Ising model on the star lattice: how to share the energy among clusters

The infinite star lattice has sites (0,−5), (−5,0), (5,0), (3,1), (1,3), (0,5), repeated with periods (4,4) and (−4,8), with metric R² = x² + xy + y². Each site has a spin σ = ±1, and H = Σ J σᵢσⱼ, counting each pair once, with couplings labelled by symmetry class.

class | R² | example | pairs per site
1 | 3 | (5,0) to (3,1) | 1
2 | 4 | (3,1) to (1,3) | 1/2
3 | 13 | (5,0) to (1,3) | 2

Bound the ground-state energy per site, E₀, for (J₁, J₂, J₃) = (6, −1, −1), (5, 2, 1) and (12, −5, 2).

With spatial averages C = ⟨σᵢσⱼ⟩, the energy per site is E = J₁C₁ + (1/2)J₂C₂ + 2J₃C₃. If a cluster's energy ε averages to E over its symmetry images, then E₀ ≥ min ε. Equal shares divide each coefficient by the number of such terms in the cluster. Optimized shares, from a linear program, move weight between terms that are congruent under the lattice's symmetries. Consistent marginals also allow differences of congruent products that are not in H, which average to zero too. Every bound is checked exactly on all states. The clusters need not be nested, and a site's letter also stands for its value.

sites | cluster | terms in C₁, C₂, C₃ | states up to symmetry
6 | a (4,−3), b (4,−1), c (5,0), d (7,0), e (3,1), f (1,3) | 3, 3, 6 | 20
7 | a (4,−1), b (5,0), c (7,0), d (3,1), e (8,1), f (1,3), g (0,5) | 5, 2, 6 | 72
10 | a (4,−3), b (4,−1), c (5,0), d (7,0), e (3,1), f (1,3), g (−3,4), k (−1,4), l (0,5), m (0,7) | 6, 5, 12 | 288
12 | a (5,−5), b (3,−4), c (4,−3), d (4,−1), e (9,−1), f (5,0), g (7,0), k (3,1), l (8,1), m (1,3), o (−1,4), p (0,5) | 12, 3, 12 | 752

The 6-site cluster can be checked by hand. The table below lists its states up to symmetry and a flip of all spins, with their sums of the terms in C₁, C₂, C₃, and their energies.
For (6, −1, −1), equal shares for (C₁, C₂, C₃) are (2, −1/6, −1/3), which gives ε₁ ≥ −17/6.
For (5, 2, 1), equal shares are (5/3, 1/3, 1/3), which gives ε₂ ≥ −8/3.
For (12, −5, 2), equal shares are (4, −5/6, 2/3), which gives ε₃ ≥ −47/6.

abcdef | sums of its terms | 6ε₁ | 3ε₂ | 6ε₃
++++++ | 3, 3, 6 | 21 | 24 | 81
+++++− | 3, 1, 2 | 31 | 18 | 75
++++−+ | −1, 1, 2 | −17 | −2 | −21
++++−− | −1, 3, −2 | −11 | −4 | −47
+++−+− | 3, −1, −2 | 41 | 12 | 69
+++−−+ | −1, −1, 2 | −15 | −4 | −11
+++−−− | −1, 1, −2 | −9 | −6 | −37
++−+−+ | −1, −1, −2 | −7 | −8 | −27
+−+−+− | −1, −3, 2 | −13 | −6 | −1
+−−+−+ | 3, −3, −6 | 51 | 6 | 63

For (6, −1, −1), take σ = −1 only where x − y ≡ 1, 2, 3 mod 8 (12-site cell). Its moments (C₁, C₂, C₃) are (−1/3, 1/3, 1/3), so E₀ ≤ −17/6. The table gives a lowest state of each cluster under equal shares, and its lower bounds. Gaps, in brackets, are relative to the ordering energy (a uniformly random configuration’s energy minus this one’s), 17/6. Consistent marginals gain nothing over optimized shares on these clusters. An entry “same” repeats the bound to its left.

sites | lowest state | equal | optimized
6 | ++++−+ | −17/6 | same
7 | ++−−++− | −133/30 (56%) | −17/6
10 | ++++−+−−−− | −89/30 (4.7%) | −17/6
12 | ++−++++−−+−− | −17/6 | same

So E₀ = −17/6. On 7 sites equal shares pick ++−−++−, which, averaged over the cluster's symmetries, gives ⟨ab⟩ = 0 but ⟨ce⟩ = −1, although these are congruent.

For (5, 2, 1), take σ = −1 only where x + y ≡ 0, 3, 5 mod 8 (12-site cell). Its moments are (−1/3, −1/3, −1/3), so E₀ ≤ −8/3. Gaps, in brackets, are relative to the ordering energy, 8/3. Consistent marginals gain nothing over optimized shares on these clusters.

sites | lowest state | equal | optimized
6 | ++−+−+ | −8/3 | same
7 | ++−−+−+ | −11/3 (38%) | −8/3
10 | +−−++++−−+ | −44/15 (10%) | −8/3
12 | ++−−++−+−−+− | −8/3 | same

So E₀ = −8/3.

For (12, −5, 2), take σ = −1 only where x ≡ 0 mod 2 (6-site cell). Its moments are (−1/3, 1, −1/3), so E₀ ≤ −47/6. Gaps, in brackets, are relative to the ordering energy, 47/6. Consistent marginals gain nothing over optimized shares on these clusters.

sites | lowest state | equal | optimized
6 | ++++−− | −47/6 | same
7 | +++−−−+ | −371/30 (58%) | −47/6
10 | ++++−−++++ | −47/6 | same
12 | ++−−+−−+++−− | −55/6 (17%) | −47/6

So E₀ = −47/6.

The linear programs for the two largest clusters took 0.1 s on 10 sites and 0.2 s on 12 sites.